Cutting dodecahexaene into fragments: lower bounds in the extended Hubbard model

The molecule is C₁₂H₁₄, with the SMILES C=CC=CC=CC=CC=CC=C. Its 12 carbons, numbered in that order, have one π orbital each, and the 11 bonds are 1–2–…–12. The Hamiltonian is H = −Σ tᵢⱼhᵢⱼ + U Σ nᵢ↑nᵢ↓ + V Σ (nᵢ − 1)(nⱼ − 1), where hᵢⱼ = Σσ (c†ᵢσ cⱼσ + h.c.) hops along a bond. The hopping tᵢⱼ is 0.9 on 2–3, 4–5, 6–7, 8–9 and 10–11, and 1.1 on the other bonds, with U = 6 and V = 1 on the bonds.

We bound E₀, the lowest energy of this finite lattice model with 12 π electrons, using interacting pieces of at most four atoms.

Bounds are rounded outwards (lower ones down, upper ones up). Gaps and percentages come from the printed numbers.

From above, the best determinant found, which breaks spin symmetry with |n↑ − n↓| up to 0.90, gives −4.341 and a Lanczos vector of spin 0 over 853,776 determinants gives E₀ ≤ −5.889, with a hopping energy of −10.3. For a lower bound, put xᵢ = nᵢ − 1 and qᵢ = xᵢ²/2. Since Σxᵢ = 0, the on-site terms equal 6Σqᵢ. If H is cut into pieces, E₀ is at least the sum of their lowest eigenvalues, each taken over all electron numbers N and spins S (Anderson's bound).

Start with the bonds. Each term is shared equally among those of the 11 pieces that contain it. Like pieces share a row.

piece | how many | N, S | energy ≥
−1.1h₁₂ + 6q₁ + 3q₂ + x₁x₂ | 2 | 2, 0 | −1.06114
−0.9h₂₃ + 3(q₂ + q₃) + x₂x₃ | 5 | 2, 0 | −1.05913
−1.1h₃₄ + 3(q₃ + q₄) + x₃x₄ | 4 | 2, 0 | −1.41661

So E₀ ≥ −2×1.06114 − 5×1.05913 − 4×1.41661 = −13.08437. The pieces' ground states disagree: ⟨q₂⟩ is 0.094 in {1, 2} but 0.129 in {2, 3} (the symmetry-averaged trial state has 0.075). Moving a little of a term to the piece where it contributes the higher energy raises the sum.

The next table tunes the shares, then adds a free-electron piece that spans the whole graph (its minimum is −Σ|one-electron levels|), and then lets overlapping pieces trade terms Sᵢ·Sⱼ, xᵢxⱼ and longer hops that cancel in the sum. A piece that lies inside a larger one is dropped.

pieces | how many | atoms in each | equal | tuned | free piece | trades | gap/hopping energy | seconds
bonds | 11 | 2 | −13.085 | −12.978 | −11.374 | −11.374 | 53% | 0.9
stars (an atom and its neighbours) | 10 | 3 | −8.178 | −6.685 | −6.685 | −6.663 | 7.5% | 1.5
connected sets of four | 9 | 4 | −7.863 | −6.346 | −6.346 | −6.282 | 3.8% | 3.8

For the connected sets of four, the three steps remove 77%, 0% and 3% of the equal shares' gap.

Here is a whole certificate on the connected sets of four, with the shares from the column “trades” rounded. Copies are images under the symmetry (1↔12, 2↔11, 3↔10, 4↔9, 5↔8, 6↔7). A piece's slack is its mean in the symmetry-averaged trial state less its bound.

piece | copies | N, S | energy ≥ | slack
−1.1h₁₂ − 0.83h₂₃ − 0.66h₃₄ + 6q₁ + 5.99q₂ + 4.65q₃ + 0.09q₄ + x₁x₂ + 0.69x₂x₃ − 0.71x₂x₄ − 0.98x₃x₄ + 0.22S₂·S₃ + 0.44S₂·S₄ − 0.35S₃·S₄ | 2 | 4, 1 | −1.269 | 0.034
−0.06h₂₃ − 0.02h₂₅ − 0.3h₃₄ − 0.38h₄₅ + 0.01q₂ + 1.46q₃ + 4.1q₄ − 0.01q₅ + 0.31x₂x₃ + 0.71x₂x₄ + 1.62x₃x₄ − 0.17x₃x₅ + 0.12x₄x₅ − 0.22S₂·S₃ − 0.44S₂·S₄ + 0.31S₃·S₄ + 0.14S₃·S₅ + 0.12S₄·S₅ | 2 | 2, 0 or 6, 0 | −0.580 | 0.037
−0.11h₃₄ − 0.03h₃₆ − 0.17h₄₅ − 0.21h₅₆ − 0.11q₃ + 1.83q₄ + 2.03q₅ + 0.36x₃x₄ + 0.17x₃x₅ + 0.98x₄x₅ + 0.33x₄x₆ + 0.04x₅x₆ + 0.04S₃·S₄ − 0.14S₃·S₅ + 0.1S₄·S₅ + 0.19S₄·S₆ + 0.01S₅·S₆ | 2 | 4, 0 | −0.319 | 0.021
−0.33(h₄₅ + h₆₇) − 0.05h₄₇ − 0.64h₅₆ − 0.02q₄ + 4.03q₅ + 3.92q₆ − 0.03q₇ − 0.1x₄x₅ − 0.33x₄x₆ + 0.95x₅x₆ − 0.12x₅x₇ + 0.04x₆x₇ − 0.22S₄·S₅ − 0.19S₄·S₆ + 0.04S₅·S₆ + 0.01S₅·S₇ | 2 | 4, 0 | −0.637 | 0.023
−0.2(h₅₆ + h₇₈) − 0.04h₅₈ − 0.21h₆₇ − 0.05(q₅ + q₈) + 2.11(q₆ + q₇) + 0.01(x₅x₆ + x₇x₈) + 0.12(x₅x₇ + x₆x₈) + 0.92x₆x₇ − 0.05(S₅·S₆ + S₇·S₈) − 0.01(S₅·S₇ + S₆·S₈) | 1 | 4, 0 | −0.277 | 0.029
−0.01(h₂₃ + h₁₀,₁₁) + 0.02(h₂₅ + h₈,₁₁) − 0.03(h₃₄ + h₆₇ + h₉,₁₀) + 0.03(h₃₆ + h₇,₁₀) − 0.02(h₄₅ + h₈₉) + 0.05(h₄₇ + h₆₉) − 0.05(h₅₆ + h₇₈) + 0.04h₅₈ | 1 | free | −0.458 | 0.196

So E₀ ≥ −2×1.269 − 2×0.580 − 2×0.319 − 2×0.637 − 0.277 − 0.458 = −6.345. The slacks of all copies add up to 0.455, which is this certificate's gap up to rounding, and 43% of that lies in the free piece. The best entry in the table of all the cuts gives −6.282 ≤ E₀ ≤ −5.889.